Cutting a Möbius ladder with 5 rungs into fragments: lower bounds in the Hubbard model

The 10 sites have one orbital each, and the 15 bonds are 1–2–…–10, 1–6, 1–10, 2–7, 3–8, 4–9 and 5–10. The Hamiltonian is H = −t Σ hᵢⱼ + U Σ nᵢ↑nᵢ↓, where hᵢⱼ = Σσ (c†ᵢσ cⱼσ + h.c.) hops along a bond. Here t = 1 and U = 12, so energies are in units of t.

We bound E₀, the lowest energy of this finite lattice model with 10 electrons, using interacting pieces of at most six sites.

Bounds are rounded outwards (lower ones down, upper ones up). Gaps and percentages come from the printed numbers.

From above, the best determinant found, which breaks spin symmetry with |n↑ − n↓| up to 0.96, gives −2.444 and a Lanczos vector of spin 0 over 63,504 determinants gives E₀ ≤ −3.051, with a hopping energy of −5.84. For a lower bound, put xᵢ = nᵢ − 1 and qᵢ = xᵢ²/2. Since Σxᵢ = 0, the on-site terms equal 12Σqᵢ. If H is cut into pieces, E₀ is at least the sum of their lowest eigenvalues, each taken over all electron numbers N and spins S (Anderson's bound).

Start with the connected triples. Each term is shared equally among those of the 30 pieces that contain it. Like pieces share a row.

piece | how many | N, S | energy ≥
−(1/4)(h₁₂ + h₂₃) + (4/3)(q₁ + q₂ + q₃) | 30 | 3, 1/2 | −0.2494

So E₀ ≥ −30×0.2494 = −7.4820. The pieces' ground states disagree: ⟨q₁⟩ is 0.039 in {1, 2, 3} but 0.071 in {1, 6, 10} (the symmetry-averaged trial state has 0.023). Moving a little of a term to the piece where it contributes the higher energy raises the sum.

The next table tunes the shares, then adds a free-electron piece that spans the whole graph (its minimum is −Σ|one-electron levels|), and then lets overlapping pieces trade terms Sᵢ·Sⱼ, xᵢxⱼ and longer hops that cancel in the sum.

pieces | how many | sites in each | equal | tuned | free piece | trades | gap/hopping energy | seconds
bonds | 15 | 2 | −12.427 | −12.427 | −10.250 | −10.250 | 123% | 0.1
stars (a site and its neighbours) | 10 | 4 | −6.017 | −4.143 | −4.143 | −4.143 | 19% | 0.3
connected triples | 30 | 3 | −7.482 | −6.214 | −6.214 | −6.214 | 54% | 0.3
squares | 5 | 4 | −6.349 | −6.349 | −6.349 | −6.349 | 56% | 0.2
connected sets of four | 55 | 4 | −6.730 | −4.143 | −4.143 | −4.043 | 17% | 2.3
fused squares (joined in pairs where they share a bond) | 5 | 6 | −4.335 | −3.520 | −3.520 | −3.506 | 7.8% | 2.8
bonds with all their neighbours | 15 | 6 | −4.662 | −3.517 | −3.517 | −3.432 | 6.5% | 12

For the bonds with all their neighbours, the three steps remove 71%, 0% and 5% of the equal shares' gap. The connected triples end above the squares, although the latter have up to four sites.

Here is a whole certificate on the bonds with all their neighbours, with the shares from the column “trades” rounded. One piece is left with no terms. Copies are images under the symmetries of H. A piece's slack is its mean in the symmetry-averaged trial state less its bound.

piece | copies | N, S | energy ≥ | slack
−0.06(h₁₂ + h₃₄) − 0.14h₂₃ − 0.07(h₂₇ + h₃₈) − 0.02h₇₈ + 1.77(q₂ + q₃) + 0.12(q₇ + q₈) + 0.2(x₁x₂ + x₃x₄) + 0.25(x₁x₃ + x₂x₄) − 0.05(x₁x₇ + x₄x₈) − 0.02(x₁x₈ + x₄x₇) + 0.23x₂x₃ + 0.04(x₂x₇ + x₃x₈) + 0.06(x₂x₈ + x₃x₇) − 0.03x₇x₈ + 0.02(S₁·S₂ + S₁·S₄ + S₃·S₄) − 0.02(S₁·S₃ + S₂·S₄) + 0.03(S₁·S₇ + S₂·S₃ + S₄·S₈) + 0.01(S₂·S₇ + S₃·S₈) − 0.03(S₂·S₈ + S₃·S₇) − 0.01S₇·S₈ | 10 | 6, 0 | −0.149 | 0.022
−0.36(h₁₂ + h₂₃ + h₆₇ + h₇₈) − 0.05(h₁₆ + h₃₈) − 0.62h₂₇ + 0.49(q₁ + q₃ + q₆ + q₈) + 7.24(q₂ + q₇) − 0.3(x₁x₂ + x₂x₃ + x₆x₇ + x₇x₈) − 0.5(x₁x₃ + x₆x₈) − 0.07(x₁x₆ + x₃x₈) − 0.01(x₁x₇ + x₂x₆ + x₂x₈ + x₃x₇) + 0.04(x₁x₈ + x₃x₆) − 0.02x₂x₇ − 0.03(S₁·S₂ + S₂·S₃ + S₆·S₇ + S₇·S₈) + 0.04(S₁·S₃ + S₆·S₈) − 0.02(S₁·S₆ + S₁·S₈ + S₃·S₆ + S₃·S₈) | 5 | 2, 0 or 10, 0 | −0.434 | 0.077

So E₀ ≥ −10×0.149 − 5×0.434 = −3.660. The slacks of all copies add up to 0.605, which is this certificate's gap up to rounding, and 64% of that lies in the piece on {1, 2, 3, 6, 7, 8} and its images. The best entry in the table of all the cuts gives −3.432 ≤ E₀ ≤ −3.051.